A moment bootstrap for the ionic Hubbard model on the chain at n = 1

Spin-½ electrons move on an infinite one-dimensional lattice with sites A and B in each cell. Each cell's bonds, with the far end's cell offset in brackets, are A–B, B–A(1). Each site has two bonds.

  H = −Σ_bonds t T_ij + Σ_sites [(U/2) q_i² + ε q_i],

with T_ij = Σ_σ (c†_iσ c_jσ + h.c.) and q_i = n_i − 1. Here t = 1 and U = 3; ε = −0.5 on A; ε = 0.5 on B. There is n = 1 electron per site, and e is the ground-state energy per site. Which families of operators raise the lower bound on e most?

Bounds on e are rounded outwards (lower ones down, upper ones up). Gaps and percentages come from the rounded bounds.

For any operators O_a, the matrix ⟨O_a† O_b⟩ is positive semidefinite. The expectation values (moments) of a ground state averaged over the symmetries of H, particle–hole included, obey this. So the least energy of all symmetric moments that do, and that have the given density, is a lower bound, which a sum of squares certifies. Sites are named by position, so B1 is site B of cell 1. The equations of motion
  [c↑(A1), H] = −[c↑(B0) + c↑(B1)] − 0.5 c↑(A1) + 3(n↓(A1) − ½) c↑(A1),
  [c↑(B0), H] = −[c↑(A0) + c↑(A1)] + 0.5 c↑(B0) + 3(n↓(B0) − ½) c↑(B0)
suggest which O to try.

Positive density matrices on single bonds, kept throughout, give e ≥ −1.41422. At that optimum the amplitudes g = ⟨c†_i↑ c_j↑⟩ around site A have Σg² = 2 × 0.467² ≈ 0.436, above Pauli's limit ⟨n↑⟩(1 − ⟨n↑⟩) = 0.557 × 0.443 ≈ 0.247. Operators are taken from windows: those of radius 0 to 9, counted in bonds, around the sites A0 B0 A1 B1 A2 hold 5, 7, 9, 11, …, 21 and 23 sites. Taking as O every c_i and c†_i in the largest window gives −1.11981. That optimum has Σg² = 2 × 0.3188² ≈ 0.203. The site is empty, spin up, spin down or doubly occupied with probabilities 0.031, 0.4375, 0.4375 and 0.094, for which Cauchy–Schwarz allows 0.4375(√0.031 + √0.094)² ≈ 0.102, so no state has these moments. Adding b_iσ = (2n_i,−σ − 1)c_iσ gives −0.80558. With windows of radius 0, 1, 2, 3, 5, 8 and 9 this bound is −0.82369, −0.81109, −0.80744, −0.80625, −0.80567, −0.80558 and −0.80558.

Upper bounds come from trial states. Uncorrelated sites, filled at random so as to minimize just the on-site terms, have energy 0. A Hartree–Fock state (local spins up to 0.29, hardly any net spin) gives e ≤ −0.62361. Matrix-product states of bond dimension 16, 40 and 100 give e ≤ −0.71573, −0.71852 and −0.71883. A gap is the distance from a lower bound to −0.71883, relative to the energy 0.71883 gained over the uncorrelated sites.

Each round now tries every remaining family and keeps the best. One-site operators fill the window of radius 7, and the others that of radius 6, which has 16 bonds. Here a pair i, j is a bond; a triple i, j, k is any three connected sites; l is two bonds from i; S is the spin. Adjoints and all spin components are included. The 4-site ρ is the density matrix of the sites A0 B0 A1 B1. A ground state also has ⟨[H, O]⟩ = 0, which is tried for number-conserving O of low degree whose equation needs no new moments. Each entry is the rise of the rounded lower bound, in percent of the distance 0.08675 from −0.80558 to the upper bound, and 0 stands for anything under 0.05.
family | new moments at first | round 1 | round 2 | round 3 | round 4 | round 5 | round 6
{n_i, n_i², S_i, c†_i c_j} | 175 | 0.7 | 0 | 0.5 | 0.4 | 0.4 | 0
{c_i c_i, c_i c_j} | 63 | 0 | 0 | 0 | 0 | 0 | 0
q_i c_j | 118 | 16.0 | 0.8 | 1.3 | 3.2 | 4.2 | kept
S_i c_j | 160 | 51.6 | kept | kept | kept | kept | kept
c†_i c_j c_j | 118 | 6.7 | 0.8 | 1.4 | 4.0 | kept | kept
S_i S_j | 44 | 0 | 0 | 0 | 0 | 0 | 0
c_i c_j c_k | 64 | 0 | 0 | 0 | 0.2 | 0.1 | 0
S_i c_l | 154 | 27.4 | 9.3 | kept | kept | kept | kept
S_i S_l | 43 | 0 | 0 | 0 | 0 | 0 | 0
4-site ρ | 456 | 48.6 | 8.1 | 4.9 | kept | kept | kept
⟨[H, O]⟩ = 0 | 0 | 0 | 0.1 | 0.1 | 1.3 | 0.6 | 0.3
Once 4-site ρ is in, the gain from c†_i c_j c_j grows from 1.4% to 4.0%. Once 4-site ρ is in, the gain from q_i c_j grows from 1.3% to 3.2%. Most of what 4-site ρ offered in round 1 is also supplied by S_i c_j.

In the ladder each row adds to those above it. The last columns are some uncertified means at one optimum. Sums and limits use their unrounded values.
added | moments | largest matrix | seconds for this solve alone | lower bound | gap | q_i² on A | q_i on A | q_i² on B | T_ij | S_i·S_j | Σg² | its Cauchy–Schwarz limit
bonds only | 10 | 4 | <0.1 | −1.41422 | 97% | 0.340 | 0.113 | 0.340 | 1.867 | −0.495 | 0.436 | 0.218
c_i | 31 | 23 | <0.1 | −1.11981 | 56% | 0.125 | 0.063 | 0.125 | 1.275 | −0.656 | 0.203 | 0.102
b_i | 73 | 46 | <0.1 | −0.80558 | 12% | 0.247 | 0.113 | 0.247 | 1.120 | −0.437 | 0.157 | 0.176
S_i c_j | 233 | 78 | 0.2 | −0.76080 | 5.8% | 0.281 | 0.117 | 0.281 | 1.123 | −0.280 | 0.158 | 0.193
S_i c_l | 490 | 108 | 0.9 | −0.75277 | 4.7% | 0.280 | 0.112 | 0.280 | 1.116 | −0.284 | 0.156 | 0.193
4-site ρ | 915 | 108 | 2 | −0.74853 | 4.1% | 0.284 | 0.113 | 0.284 | 1.118 | −0.286 | 0.156 | 0.195
c†_i c_j c_j | 1122 | 140 | 3 | −0.74508 | 3.7% | 0.283 | 0.114 | 0.283 | 1.112 | −0.289 | 0.155 | 0.194
q_i c_j | 1381 | 172 | 5 | −0.74144 | 3.1% | 0.290 | 0.123 | 0.290 | 1.115 | −0.283 | 0.156 | 0.196
⟨[H, O]⟩ = 0 | 1381 | 172 | 7 | −0.74114 | 3.1% | 0.293 | 0.120 | 0.293 | 1.121 | −0.281 | 0.157 | 0.198
all the others at once | 1864 | 172 | 7 | −0.73759 | 2.6% | 0.295 | 0.121 | 0.295 | 1.119 | −0.272 | 0.157 | 0.199
A spin with two neighbours has Σ_j S_i·S_j ≥ −1. In the row 'b_i', site A holds a spin with probability 0.753, which allows −0.753, yet the sum is −0.875. The later rows respect this to 0.01 at that site.

From the bound −0.74114 after round 6, leaving out c_i costs 0.01393; b_i costs 0.00655; S_i c_j costs 0.00634; 4-site ρ costs 0.00438; c†_i c_j c_j costs 0.00385; q_i c_j costs 0.00338; S_i c_l costs 0.00319; ⟨[H, O]⟩ = 0 costs 0.00030.

The gap 0.01876 of the best bound splits among the terms of H by the difference of their uncertified means:
term | coefficient per site | mean in the bound | in the best trial state | part of the gap
q_i² on A | 0.75 | 0.29482 | 0.29834 | 0.00264
q_i on A | −0.25 | 0.12122 | 0.11985 | 0.00034
q_i² on B | 0.75 | 0.29482 | 0.29834 | 0.00264
q_i on B | 0.25 | −0.12122 | −0.11985 | 0.00034
T_ij | −1 | 1.11920 | 1.10642 | 0.01278
These approximate parts add up to 0.01874.

Result: −0.73759 ≤ e ≤ −0.71883, a gap of 2.6%. The best mean-field energy found, −0.62361, is too high by 0.09522 to 0.11398.